Thermal magnetization of the spin-½ XY model in a field on the dual bow-tie lattice with two types of bond at T = 8

The infinite dual bow-tie lattice has sites A, B and C in each cell (x,y). With a bare letter meaning cell 0, the bonds of type 1 are the translates of A–B, A–B(1,0) and A–C(0,−1); those of type 2 are the translates of B–C and B–C(−1,0). Each site has Pauli matrices X, Y, Z, and H is the sum of −XᵢXⱼ − YᵢYⱼ over bonds of type 1, (1/2) XᵢXⱼ + (1/2) YᵢYⱼ over bonds of type 2 and −Zᵢ over sites. Bound ⟨Z₁⟩, where spin 1 is on A, in any equilibrium state at temperature T = 8 that has all of H's symmetries.

Bounds are rounded outwards (lower ones down, upper ones up), unless marked "about". Gaps come from the printed numbers.

In equilibrium no local operator a can lower the free energy, which gives the energy–entropy balance ⟨a†[H,a]⟩/T ≥ ⟨a†a⟩ ln(⟨a†a⟩/⟨aa†⟩). The right side is convex, and so at least its tangent (1 + t)⟨a†a⟩ − c⟨aa†⟩ whenever c ≥ eᵗ.

Number the nearby sites 2 = B, 3 = B(1,0), 4 = C(0,−1), 5 = A(−1,0), 6 = C, 7 = C(−1,0). Then [H, X₁] = 2iZ₁Y₂ + 2iZ₁Y₃ + 2iZ₁Y₄ − 2iY₁ and [H, Z₁] = 2iY₁X₂ − 2iX₁Y₂ + 2iY₁X₃ − 2iX₁Y₃ + 2iY₁X₄ − 2iX₁Y₄, and so on. Symmetry, with complex conjugation, reduces the averages needed below to m₁ = ⟨Z₁⟩, m₂ = ⟨X₁X₂⟩, m₃ = ⟨X₁X₄⟩, m₄ = ⟨Z₁Z₂⟩, m₅ = ⟨X₂X₆⟩, m₆ = ⟨X₁X₅⟩, m₇ = ⟨X₁X₆⟩, m₈ = ⟨X₁X₇⟩, m₉ = ⟨X₂X₃⟩ and m₁₀ = ⟨X₂X₄⟩. Each inequality is scaled to whole numbers.

For a lower bound:
a = X₁ + iY₁ has ⟨a†a⟩ = 2 − 2m₁, ⟨aa†⟩ = 2 + 2m₁ and ⟨a†[H,a]⟩ = −4 + 4m₁ + 8m₂ + 4m₃, and with t = 1/8, c = 17/15 gives −29 + 301m₁ + 60m₂ + 30m₃ ≥ 0.
a = Z₂ + iX₁Y₂ − iY₁X₂ − Z₁ has ⟨a†a⟩ = 4 + 8m₂ − 4m₄, ⟨aa†⟩ = 4 − 8m₂ − 4m₄ and ⟨a†[H,a]⟩ = 16 + 48m₂ + 8m₃ − 16m₄ − 8m₅ + 8m₆ − 4m₇ − 4m₈ + 8m₉ + 8m₁₀, and with t = 1, c = 11/4 gives 10 − 64m₂ + 2m₃ − 10m₄ − 2m₅ + 2m₆ − m₇ − m₈ + 2m₉ + 2m₁₀ ≥ 0.
Added with weights 9, 8, these make −181 + 2709m₁ + 28m₂ + 286m₃ − 80m₄ − 16m₅ + 16m₆ − 8m₇ − 8m₈ + 16m₉ + 16m₁₀ ≥ 0. As no m exceeds 1 in size, m₁ ≥ −293/2709, about −0.108.

For an upper bound:
a = X₁ − iY₁ has ⟨a†a⟩ = 2 + 2m₁, ⟨aa†⟩ = 2 − 2m₁ and ⟨a†[H,a]⟩ = 4 + 4m₁ + 8m₂ + 4m₃, and with t = 1/2, c = 5/3 gives 5 − 35m₁ + 6m₂ + 3m₃ ≥ 0.
a = Z₂ + iX₁Y₂ − iY₁X₂ − Z₁ has ⟨a†a⟩ = 4 + 8m₂ − 4m₄, ⟨aa†⟩ = 4 − 8m₂ − 4m₄ and ⟨a†[H,a]⟩ = 16 + 48m₂ + 8m₃ − 16m₄ − 8m₅ + 8m₆ − 4m₇ − 4m₈ + 8m₉ + 8m₁₀, and with t = 1, c = 11/4 gives 10 − 64m₂ + 2m₃ − 10m₄ − 2m₅ + 2m₆ − m₇ − m₈ + 2m₉ + 2m₁₀ ≥ 0.
Added with weights 11, 1, these make 65 − 385m₁ + 2m₂ + 35m₃ − 10m₄ − 2m₅ + 2m₆ − m₇ − m₈ + 2m₉ + 2m₁₀ ≥ 0. As no m exceeds 1 in size, m₁ ≤ 122/385, about 0.317.

Imposing this for every a on k connected sites, at 12 equally spaced t up to ±0.6875, with stationarity and positive density matrices on k + 1 sites, is a semidefinite program. Gaps are relative to the last interval's midpoint, 0.119.
k | shapes of k sites | unknown averages | m₁ ≥ | m₁ ≤ | gap | time
1 | 3 | 9 | −0.185 | 0.349 | 449% | 0.3 s
2 | 3 | 51 | 0.059 | 0.174 | 97% | 0.3 s
3 | 8 | 349 | 0.080 | 0.157 | 65% | 16 s

At k = 3, the range is [−1.000, 1.000] without the balance inequalities, [0.078, 0.247] with only the negative t, [0.073, 0.158] with only the positive t, and [0.079, 0.158] with four t up to ±0.5625. Leaving out stationarity gives [0.075, 0.162]. At other temperatures, with the t spaced to suit, it is [0.028, 0.034] at T = 32, [0.051, 0.072] at T = 16, [0.074, 0.332] at T = 4 and [−0.033, 0.569] at T = 2.